Ground-state positivity for a multi-spin Ising model in a transverse field on a bow tie

Each site has a spin ½ with Pauli matrices X, Y, Z, and a string is a product of these. Without a trial state, bound ⟨O⟩ from below in every ground state, for
  (a) H = 2Z₁Z₂Z₃ + 2Z₃Z₄Z₅ − X₁ − X₂ − X₃ − X₄ − X₅
    O = X₂
  (b) H = −Z₁Z₂Z₃ − Z₃Z₄Z₅ − X₁ − X₂ − X₃ − X₄ − X₅
    O = Z₃Z₄Z₅
  (c) H = −2Z₁Z₂Z₃ − 2Z₃Z₄Z₅ − 3X₁ − 3X₂ − 3X₃ − 3X₄ − 3X₅
    O = X₅
  (d) H = −4Z₁Z₂Z₃ − 4Z₃Z₄Z₅ − 2X₁ − 2X₂ − X₃ − 2X₄ − 2X₅
    O = X₄

Lower bounds are rounded down. Percentages come from the rounded numbers as printed.

(a) No operator A can lower a ground state's energy E₀, so ⟨A†[H, A]⟩ = ⟨A†(H − E₀)A⟩ ≥ 0. Write Re for the Hermitian part. Squares have nonnegative means in any state. Take
  A₁ = 7Z₂ − 3iY₂
    [H, A₁] = −12Z₁X₂Z₃ + 14iY₂ − 6Z₂
    Re(A₁†[H, A₁]) = −84 − 36Z₁Z₂Z₃ + 116X₂
  A₂ = 10Y₂ + 5iZ₂ + 9iZ₁X₂Z₃
    A₂†A₂ = 206 − 100X₂ + 180Z₁Z₂Z₃
Let W = 5Re(A₁†[H, A₁]) + A₂†A₂, and compare it with O term by term:
operator | coefficient in W | in 480·O
X₂ | 5·116 − 100 = 480 | 480
Z₁Z₂Z₃ | 5·(−36) + 180 = 0 | 0
1 | 5·(−84) + 206 = −214 | 0
So 480·O = W + 214. As ⟨W⟩ ≥ 0, ⟨O⟩ ≥ 107/240 ≥ 0.4458.

Numerically (uncertified) the mean is 0.808, of which the bound proves 55%.

(b) A commutator with H has mean 0 in any eigenstate. Take
  A₁ = 3X₅ + iZ₃Z₄Y₅
    [H, A₁] = −6iZ₃Z₄Y₅ − 2X₅ − 2Y₃Z₄Y₅ − 2Z₃Y₄Y₅ + 2Z₃Z₄Z₅
    Re(A₁†[H, A₁]) = −12 + 20Z₃Z₄Z₅ + 2X₃ + 2X₄ + 2X₅
  A₂ = 3Z₃Z₄Z₅ − X₄ − iY₃Z₄Z₅ − iZ₃Y₄Z₅ − iZ₃Z₄Y₅
    A₂†A₂ = 13 − 6X₃ − 6X₄ − 6X₅ + 2Y₃Y₄Z₅ − 2Z₃Z₄Z₅ + 2Z₃Y₄Y₅ + 2X₃X₄ + 2X₃X₅ + 2X₄X₅
  i[H, Z₃Y₄Z₅]/2 = −X₄ − Y₃Y₄Z₅ + Z₃Z₄Z₅ − Z₃Y₄Y₅, whose mean is 0
Let W = 4Re(A₁†[H, A₁]) + A₂†A₂ + 2(i[H, Z₃Y₄Z₅]/2):
operator | in W | in 80·O
Z₃Z₄Z₅ | 4·20 − 2 + 2 = 80 | 80
X₃ | 4·2 − 6 = 2 | 0
X₄ | 4·2 − 6 + 2·(−1) = 0 | 0
X₅ | 4·2 − 6 = 2 | 0
Y₃Y₄Z₅ | 2 + 2·(−1) = 0 | 0
Z₃Y₄Y₅ | 2 + 2·(−1) = 0 | 0
X₃X₄ | 2 | 0
X₃X₅ | 2 | 0
X₄X₅ | 2 | 0
1 | 4·(−12) + 13 = −35 | 0
So 80·O = W + 35 − 2X₃ − 2X₅ − 2X₃X₄ − 2X₃X₅ − 2X₄X₅. As ⟨W⟩ ≥ 0 and no string's mean exceeds 1 in size, ⟨O⟩ ≥ (35 − 2 − 2 − 2 − 2 − 2)/80 = 5/16 = 0.3125.

Numerically the mean is 0.323, of which the bound proves 97%.

(c) Take
  A₁ = 9Z₅ − 7iY₅
    [H, A₁] = 28Z₃Z₄X₅ + 54iY₅ − 42Z₅
    Re(A₁†[H, A₁]) = −756 + 196Z₃Z₄Z₅ + 780X₅
  A₂ = 4 − 7Z₃Z₄Z₅ + 6iZ₃Z₄Y₅
    A₂†A₂ = 101 − 56Z₃Z₄Z₅ − 84X₅
Let W = 2Re(A₁†[H, A₁]) + 7A₂†A₂:
operator | in W | in 972·O
X₅ | 2·780 + 7·(−84) = 972 | 972
Z₃Z₄Z₅ | 2·196 + 7·(−56) = 0 | 0
1 | 2·(−756) + 7·101 = −805 | 0
So 972·O = W + 805. Thus ⟨O⟩ ≥ 805/972 ≥ 0.8281.

Numerically the mean is 0.976, of which the bound proves 85%.

(d) Take
  A₁ = 3Y₄ + 9iZ₄ + iZ₃X₄Z₅
    [H, A₁] = 24iZ₃X₄Z₅ − 28Y₄ − 2Y₃X₄Z₅ − 12iZ₄ − 4Z₃X₄Y₅
    Re(A₁†[H, A₁]) = −168 + 44Z₃Z₄Z₅ + 2X₃ + 288X₄ + 4X₅ − 18Y₃Y₄Z₅ − 36Z₃Y₄Y₅
  i[H, Z₃Y₄Z₅]/2 = −4X₄ − Y₃Y₄Z₅ + 2Z₃Z₄Z₅ − 2Z₃Y₄Y₅, whose mean is 0
Let W = Re(A₁†[H, A₁]) − 18(i[H, Z₃Y₄Z₅]/2):
operator | in W | in 360·O
X₄ | 288 − 18·(−4) = 360 | 360
Z₃Z₄Z₅ | 44 − 18·2 = 8 | 0
X₃ | 2 | 0
X₅ | 4 | 0
Y₃Y₄Z₅ | −18 − 18·(−1) = 0 | 0
Z₃Y₄Y₅ | −36 − 18·(−2) = 0 | 0
1 | −168 | 0
So 360·O = W + 168 − 8Z₃Z₄Z₅ − 2X₃ − 4X₅. Thus ⟨O⟩ ≥ (168 − 8 − 2 − 4)/360 = 77/180 ≥ 0.4277.

Numerically the mean is 0.763, of which the bound proves 56%.